The order of the low levels of C₃¹⁶⁺ (equilateral triangle, R = 0.5 bohr)

Two electrons move in the continuum around fixed nuclei: C(1), C(2) and C(3) form an equilateral triangle of side R, where R = 0.5. In atomic units Ĥ = h₁ + h₂ + 1/r₁₂, with h = −∇²/2 − 6/r_C(1) − 6/r_C(2) − 6/r_C(3). Energies omit the nuclear repulsion, 3·36/0.5 = 216. The point group is D3h, with C(1) at (0.29, 0, 0), C(2) at (−0.14, 0.25, 0) and C(3) at (−0.14, −0.25, 0). Levels are numbered 1¹A₁′, 2¹A₁′, … in each sector. How much of their order can be proved?

Bounds are rounded outwards (lower ones down, upper ones up). Gaps come from the printed numbers.

The states of h below −14.7 are counted by the eigenvalues above 1 of its Birman–Schwinger kernel. Expanding that in 1518 Sturmians, with a bound on the rest, shows that eigenvalue number 13 is at most 0.933, so there are only 12: 3×a₁′ + 3×e′ + a₂″ + e″. Gaussian orbitals |i⟩ approximate those, and a₂″ + 2×a₁′ + 2×e′ + e″ more allow for correlation. Bounds on their residuals prove h ≥ Σ eᵢ|i⟩⟨i| − 14.7(1 − P), where P projects on all 21. These are the main ones used below, with their radius about the centre of charge and their e:

orbital | √⟨r²⟩ | e
1a₁′ | 0.319 | −47.676
1e′ | 0.390 | −36.981
1a₂″ | 0.499 | −25.036
2a₁′ | 0.695 | −20.321
2e′ | 0.62 | −19.332
3a₁′ | 0.67 | −16.754
1e″ | 0.71 | −16.351

Without repulsion a configuration has its bare energy, the sum of its e. A state with an electron outside P is only known to lie above −47.676 − 14.7 = −62.376, a ceiling on every bound from these orbitals. Bazley's projection restores part of the repulsion: by Cauchy–Schwarz, 1/r₁₂ is at least the operator that is (Q r₁₂ Q)⁻¹ on a set Q of configurations and 0 elsewhere, so that replacement lowers every level. Here Q holds all 441 products, and the true Ĥ in the same space gives upper bounds (12 s). Each gap is relative to the level's distance below the one-electron ion at −47.675.

level | leading configuration (uncertified) | its bare energy | lower | upper | gap
1¹A₁′ | (1a₁′)² over 99% | −47.676 − 47.676 = −95.352 | −92.484 | −92.321 | 0.37%
1³E′ | 1a₁′ 1e′ over 99% | −47.676 − 36.981 = −84.657 | −82.657 | −82.621 | 0.10%
1¹E′ | 1a₁′ 1e′ 99% | −47.676 − 36.981 = −84.657 | −81.524 | −81.238 | 0.85%
1³A₂′ | (1e′)² over 99% | −36.981 − 36.981 = −73.962 | −72.039 | −71.998 | 0.17%
2¹E′ | (1e′)² 98% | −36.981 − 36.981 = −73.962 | −71.506 | −71.282 | 0.95%
2¹A₁′ | (1e′)² 99% | −36.981 − 36.981 = −73.962 | −70.972 | −70.604 | 1.6%
1³A₂″ | 1a₁′ 1a₂″ over 99% | −47.676 − 25.036 = −72.712 | −70.814 | −70.765 | 0.21%
1¹A₂″ | 1a₁′ 1a₂″ over 99% | −47.676 − 25.036 = −72.712 | −70.458 | −70.304 | 0.68%
1³A₁′ | 1a₁′ 2a₁′ over 99% | −47.676 − 20.321 = −67.997 | −66.431 | −66.398 | 0.18%
3¹A₁′ | 1a₁′ 2a₁′ 99% | −47.676 − 20.321 = −67.997 | −66.184 | −66.060 | 0.67%
2³E′ | 1a₁′ 2e′ over 99% | −47.676 − 19.332 = −67.008 | −65.316 | −65.219 | 0.55%
3¹E′ | 1a₁′ 2e′ 98% | −47.676 − 19.332 = −67.008 | −65.160 | −64.949 | 1.2%
2³A₁′ | 1a₁′ 3a₁′ over 99% | −47.676 − 16.754 = −64.430 | −62.871 | −62.745 | 0.84%
4¹A₁′ | 1a₁′ 3a₁′ 99% | −47.676 − 16.754 = −64.430 | −62.791 | −62.581 | 1.4%
1³E″ | 1a₁′ 1e″ over 99% | −47.676 − 16.351 = −64.027 | −62.531 | −62.441 | 0.61%
1¹E″ | 1a₁′ 1e″ 97% | −47.676 − 16.351 = −64.027 | −62.511 | −62.403 | 0.73%

The same calculation puts every other level at −62.376 or above, so exactly 5·1 + 4·2 + 4·3 + 3·6 = 43 states lie lower, counting each level's spin and spatial degeneracy. The proved order is 1¹A₁′ < 1³E′ < 1¹E′ < 1³A₂′ < 2¹E′ < {2¹A₁′, 1³A₂″} < 1¹A₂″ < 1³A₁′ < 3¹A₁′ < 2³E′ < 3¹E′ < {2³A₁′, 4¹A₁′} < {1³E″, 1¹E″}, with overlapping enclosures in braces.

Separate Temple–Lehmann bounds with correlated Gaussians narrow 1¹A₁′ to [−92.3272415, −92.3271939], 1³E′ to [−82.622572, −82.622319] and 1¹E′ to [−81.251598, −81.250867].

Where one configuration makes up at least half of both a triplet and a singlet of the same symmetry, the best of these enclosures test Hund's rule. The means are those of the pure configuration in each spin:

configuration | levels | ⟨r₁₂⟩ | ⟨1/r₁₂⟩ | singlet − triplet | lower level
1a₁′ 1e′ | 1³E′, 1¹E′ | 0.549, 0.379 | 2.05, 3.57 | [1.370721, 1.371705] | triplet
1a₁′ 1a₂″ | 1³A₂″, 1¹A₂″ | 0.587, 0.515 | 1.97, 2.47 | [0.307, 0.510] | triplet
1a₁′ 2a₁′ | 1³A₁′, 3¹A₁′ | 0.719, 0.698 | 1.63, 2.01 | [0.214, 0.371] | triplet
1a₁′ 2e′ | 2³E′, 3¹E′ | 0.650, 0.636 | 1.81, 2.06 | [0.059, 0.367] | triplet
1a₁′ 3a₁′ | 2³A₁′, 4¹A₁′ | 0.694, 0.687 | 1.69, 1.85 | [−0.046, 0.290] | undecided
1a₁′ 1e″ | 1³E″, 1¹E″ | 0.726, 0.721 | 1.61, 1.72 | [−0.070, 0.128] | undecided